Two-electron density-matrix bounds for singlet BP, (6e, 7o)

The bond length is set to 1.66 Å. H is the Coulomb Hamiltonian of 6 electrons in the 7 natural orbitals of a ¹A₁ CASSCF/cc-pVTZ solution, with 7 inner orbitals (5 a₁, 1 b₁, 1 b₂) kept full. This finite model is defined by its integrals in double precision, and its lower bounds say nothing about the continuum.

Orbitals (C2v labels; main atomic weights; outer means beyond the valence shells):
1 (b₁), 2 (b₂): π; P 3p 61%, B 2p 39%
3 (a₁): σ; P 3p 40%, B 2s 35%
4 (a₁): mixed σ; B 2p 39%, P 3p 31%
5 (b₁), 6 (b₂): π*; B 2p 59%, P 3p 38%
7 (a₁): outer P dδ

The determinant Φ with occupations |2220000⟩ lies at −365.2272 hartree. E is H's lowest singlet eigenvalue, in millihartree (mEh) from there, and −E will be called the correlation energy. How closely does each positivity condition bound E, and what does it forbid?

Energy bounds are rounded outwards (lower ones down, upper ones up). The gaps and percentages that follow come from the printed numbers, and are rounded down where marked ≥.

⟨H⟩ is linear in the one- and two-electron density matrices (the moments), so its minimum under conditions that every state obeys is a lower bound, here certified in interval arithmetic. The minimizing moments are called the optimum. With annihilators a, occupations n = a†a and their total N, ⟨B†B⟩ ≥ 0 for any linear combination B of monomials aa (D), a†a† (Q) or a†a (G). For aaa (T1) or a†aa (T2), the three-electron terms cancel in ⟨B†B + BB†⟩ ≥ 0. The moments are spin-invariant, and obey the sum rules ⟨X(N − 6)⟩ = ⟨XS_z⟩ = 0 for X = 1 or a†a. So the 6 electrons form 6 singlet and 9 triplet pairs, and the 8 holes 10 and 18. The 209 distinct moments fill blocks of these sizes.
operators | A₁ | A₂ | B₁ | B₂
D, Q, spin 0 | 12 | 4 | 6 | 6
D, Q, spin 1 | 5 | 4 | 6 | 6
G, spin 0 | 17 | 8 | 12 | 12
G, spin 1 | 17 | 8 | 12 | 12
T1, spin 1/2 | 32 | 24 | 28 | 28
T1, spin 3/2 | 7 | 12 | 8 | 8
T2, spin 1/2 | 99 | 72 | 86 | 86
T2, spin 3/2 | 39 | 36 | 36 | 36

H couples Φ by V = 115 mEh to a function with occupations |2202000⟩ that lies Δ = 451 above it, so those two alone reach about Δ/2 − √(V² + Δ²/4) = −28. Full CI (142 ¹A₁ functions) gives a state Ψ with the leading weights |2220000⟩ 0.841, |2202000⟩ 0.026, |1211100⟩ 0.024, |2111010⟩ 0.024, |0220200⟩ 0.016, |2020020⟩ 0.016 and occupations 1.900, 1.900, 1.858, 0.132, 0.099, 0.099, 0.013. Ψ proves E ≤ −133.294 and is numerically exact, so a lower bound's gap to that is its own slack. Among cheaper upper bounds, CISD (30 functions) gives −117.7, CISDT (72 functions) gives −120.0 and CISDTQ (121 functions) gives −132.05.

In the ladder, Pauli caps each spin orbital at one electron. An eigenvalue is the least value of a condition's mean square over B with coefficients of norm 1, and the last column has those below −10⁻⁵ of the next two conditions, at each optimum.
conditions | E ≥ | gap | gap over −E | seconds | eigenvalues
D | −1081 | 947.706 | 711% | 0.03 | Q −2.0, G −5.9
D+Pauli | −891 | 757.706 | 568% | 0.02 | Q −0.77, G −2.7
DQ | −711 | 577.706 | 433% | 0.03 | G −1.6, T1 −0.40
DG | −159.3 | 26.006 | 20% | 0.05 | Q −0.090, T1 −0.091
DQG | −154.4 | 21.106 | 16% | 0.06 | T1 −0.022, T2 −0.034
DQG+T1 | −144.98 | 11.686 | 8.8% | 0.1 | T2 −0.0087
DQG+T2 | −135.058 | 1.764 | 1.3% | 0.5 | –
DQG+T1+T2 | −135.058 | 1.764 | 1.3% | 0.7 | –

D alone lets orbital 3 [σ] hold 2.95 electrons, and Pauli closes 20% of the D gap.

The D+Pauli optimum violates Q, for example on orbitals 3 [σ] and 4 [mixed σ]. Take B₁ = a†₃↑a†₃↓ and B₂ = a†₄↑a†₄↓.
rounded mean of | Ψ | D+Pauli
B₁†B₁ = (1−n₃↑)(1−n₃↓) = 1 − n₃↑ − n₃↓ + n₃↑n₃↓ | 0.041 | 0.874
B₂†B₂ = (1−n₄↑)(1−n₄↓) = 1 − n₄↑ − n₄↓ + n₄↑n₄↓ | 0.908 | 0.873
B₁†B₂ = a₃↓a₃↑a†₄↑a†₄↓ = a†₄↑a†₄↓a₃↓a₃↑ | −0.164 | −1.630
In the last column the cross term's size exceeds the Cauchy–Schwarz limit √(0.874×0.873) = 0.873. For B = B₁ + B₂, ⟨B†B⟩ = 0.874 + 0.873 − 2×1.630 = −1.513, against 0.621 in Ψ. In all, Q closes 24% of the D+Pauli gap. Imposing this 2×2 block alone gives E ≥ −826, or 36% of the gain from Q. All of Q on these 2 orbitals gives E ≥ −752, or 77% of that gain.

The DQ optimum violates G, for example on orbitals 1, 2 [π] and 5, 6 [π*]. Take B₁ = a†₅↓a₁↓, B₂ = a†₂↓a₆↓ and B₃ = a†₁↑a₅↑.
rounded mean of | Ψ | DQ
B₁†B₁ = n₁↓(1−n₅↓) = n₁↓ − n₁↓n₅↓ | 0.940 | 0.741
B₂†B₂ = (1−n₂↓)n₆↓ = n₆↓ − n₂↓n₆↓ | 0.039 | 0.251
B₃†B₃ = (1−n₁↑)n₅↑ = n₅↑ − n₁↑n₅↑ | 0.039 | 0.251
B₁†B₂ = a†₁↓a₅↓a†₂↓a₆↓ = a†₁↓a†₂↓a₆↓a₅↓ | −0.043 | −0.413
B₁†B₃ = a†₁↓a₅↓a†₁↑a₅↑ = a†₁↑a†₁↓a₅↓a₅↑ | −0.135 | −0.377
B₂†B₃ = a†₆↓a₂↓a†₁↑a₅↑ = −a†₁↑a†₆↓a₅↑a₂↓ | 0.018 | −0.095
For B = B₁ + B₂ + B₃, the last column gives ⟨B†B⟩ = 0.741 + 0.251 + 0.251 − 2×0.413 − 2×0.377 − 2×0.095 = −0.527, against 0.698 in Ψ. In all, G closes 96% of the DQ gap. Imposing this 3×3 block alone gives E ≥ −699, or 2.2% of the gain from G. All of G on these 4 orbitals gives E ≥ −528, or 33% of that gain.

The DG optimum violates Q, for example on orbitals 1, 2 [π]. Take B₁ = a†₂↑a†₂↓ and B₂ = a†₁↑a†₁↓.
rounded mean of | Ψ | DG
B₁†B₁ = (1−n₂↑)(1−n₂↓) = 1 − n₂↑ − n₂↓ + n₂↑n₂↓ | 0.026 | 0.013
B₂†B₂ = (1−n₁↑)(1−n₁↓) = 1 − n₁↑ − n₁↓ + n₁↑n₁↓ | 0.026 | 0.013
B₁†B₂ = a₂↓a₂↑a†₁↑a†₁↓ = a†₁↑a†₁↓a₂↓a₂↑ | 0.008 | −0.026
In the last column the cross term's size exceeds the Cauchy–Schwarz limit √(0.013×0.013) = 0.013. For B = B₁ + B₂, ⟨B†B⟩ = 0.013 + 0.013 − 2×0.026 = −0.026, against 0.068 in Ψ. In all, Q closes 19% of the DG gap. Imposing this 2×2 block alone gives E ≥ −159.1, or 4.1% of the gain from Q. All of Q on these 2 orbitals gives E ≥ −158.9, or 8.2% of that gain.

The DQG optimum violates T1, for example on orbitals 1, 2 [π] and 7 [outer P dδ]. For B = a₇↑a₂↑a₁↑ (braces are anticommutators), {B†, B} = n₁↑n₂↑n₇↑ + (1−n₁↑)(1−n₂↑)(1−n₇↑) = 1 − n₁↑ − n₂↑ − n₇↑ + n₁↑n₂↑ + n₁↑n₇↑ + n₂↑n₇↑ has the mean 0.005 in Ψ, but −0.009 in that optimum. In all, T1 closes 45% of the DQG gap. Imposing this inequality alone gives E ≥ −153.4, or 11% of the gain from T1. All of T1 on these 3 orbitals gives E ≥ −153.4, or 11% of that gain.

The DQG optimum violates T2, for example on orbitals 1 [π], 3 [σ], 4 [mixed σ] and 5 [π*]. Take B₁ = a†₃↓a₅↑a₃↑ and B₂ = a†₁↓a₄↑a₃↑.
rounded mean of | Ψ | DQG
{B₁†, B₁} = n₃↑(1−n₃↓)n₅↑ + (1−n₃↑)n₃↓(1−n₅↑) = n₃↓ − n₃↑n₃↓ + n₃↑n₅↑ − n₃↓n₅↑ | 0.032 | 0.022
{B₂†, B₂} = (1−n₁↓)n₃↑n₄↑ + n₁↓(1−n₃↑)(1−n₄↑) | 0.018 | 0.001
{B₁†, B₂} = −[n₃↑ + (1−n₃↑)]a†₁↓a†₅↑a₄↑a₃↓ = −a†₁↓a†₅↑a₄↑a₃↓ | −0.011 | −0.017
In the last column the cross term's size exceeds the Cauchy–Schwarz limit √(0.022×0.001) = 0.005. For B = B₁ + B₂, ⟨B†B + BB†⟩ = 0.022 + 0.001 − 2×0.017 = −0.011, against 0.028 in Ψ. In all, T2 closes 92% of the DQG gap. Imposing this 2×2 block alone gives E ≥ −154.2, or 1.0% of the gain from T2. All of T2 on these 4 orbitals gives E ≥ −153.17, or 6.4% of that gain.

The DQG+T1 optimum violates T2, for example on orbitals 4 [mixed σ] and 7 [outer P dδ]. Take B₁ = n₇↑a₄↑, B₂ = n₇↓a₄↑ and B₃ = a†₇↓a₇↑a₄↓.
rounded mean of | Ψ | DQG+T1
{B₁†, B₁} = n₄↑n₇↑ + (1−n₄↑)n₇↑ = n₇↑ | 0.0063 | 0.0079
{B₂†, B₂} = n₄↑n₇↓ + (1−n₄↑)n₇↓ | 0.0063 | 0.0079
{B₃†, B₃} = n₄↓n₇↑(1−n₇↓) + (1−n₄↓)(1−n₇↑)n₇↓ | 0.0038 | 0.0003
{B₁†, B₂} = n₄↑n₇↑n₇↓ + (1−n₄↑)n₇↑n₇↓ = n₇↑n₇↓ | 0.0026 | 0.0060
{B₁†, B₃} = a†₇↓a₇↑a₄↓a†₄↑a†₇↑a₇↑ = −a†₄↑a†₇↓a₇↑a₄↓ | 0.0000 | −0.0016
{B₂†, B₃} = a†₄↑a†₇↓a₇↓a†₇↓a₇↑a₄↓ = a†₄↑a†₇↓a₇↑a₄↓ | 0.0000 | 0.0016
For B = B₁ − B₂ + 2B₃, the last column gives ⟨B†B + BB†⟩ = 0.0079 + 0.0079 + 4×0.0003 − 2×0.0060 − 4×0.0016 − 4×0.0016 = −0.0078, against 0.0226 in Ψ. In all, T2 closes 85% of the DQG+T1 gap. Imposing this 3×3 block alone gives E ≥ −144.95, or 0.3% of the gain from T2. All of T2 on these 2 orbitals gives E ≥ −144.95, or 0.3% of that gain.

The optima's moments, here and above, are uncertified. In this selection, n with no arrow counts both spins, and S is an orbital's spin.
rounded mean of | Ψ | DQG+T1+T2 | DQG+T1 | DQG | DQ
n₁, n₂ | 1.900 | 1.894 | 1.873 | 1.866 | 1.482
n₃ | 1.858 | 1.855 | 1.843 | 1.844 | 1.492
n₄ | 0.132 | 0.137 | 0.177 | 0.173 | 0.508
n₅, n₆ | 0.099 | 0.103 | 0.109 | 0.112 | 0.501
n₇ | 0.013 | 0.013 | 0.016 | 0.025 | 0.033
a†₄↑a†₄↓a₃↓a₃↑ | −0.164 | −0.165 | −0.175 | −0.186 | −0.472
a†₅↑a†₅↓a₁↓a₁↑ | −0.135 | −0.138 | −0.138 | −0.134 | −0.377
a†₅↑a†₅↓a₃↓a₃↑ | −0.063 | −0.063 | −0.073 | −0.103 | −0.159
S₃·S₄ | −0.018 | −0.017 | −0.017 | −0.015 | −0.033
S₁·S₅ | −0.018 | −0.017 | −0.020 | −0.024 | −0.004

So −135.058 ≤ E ≤ −133.294. CISD provably holds at least 117.7/154.4 ≥ 76.2% of the correlation energy by DQG, and 117.7/135.058 ≥ 87.1% by DQG+T1+T2.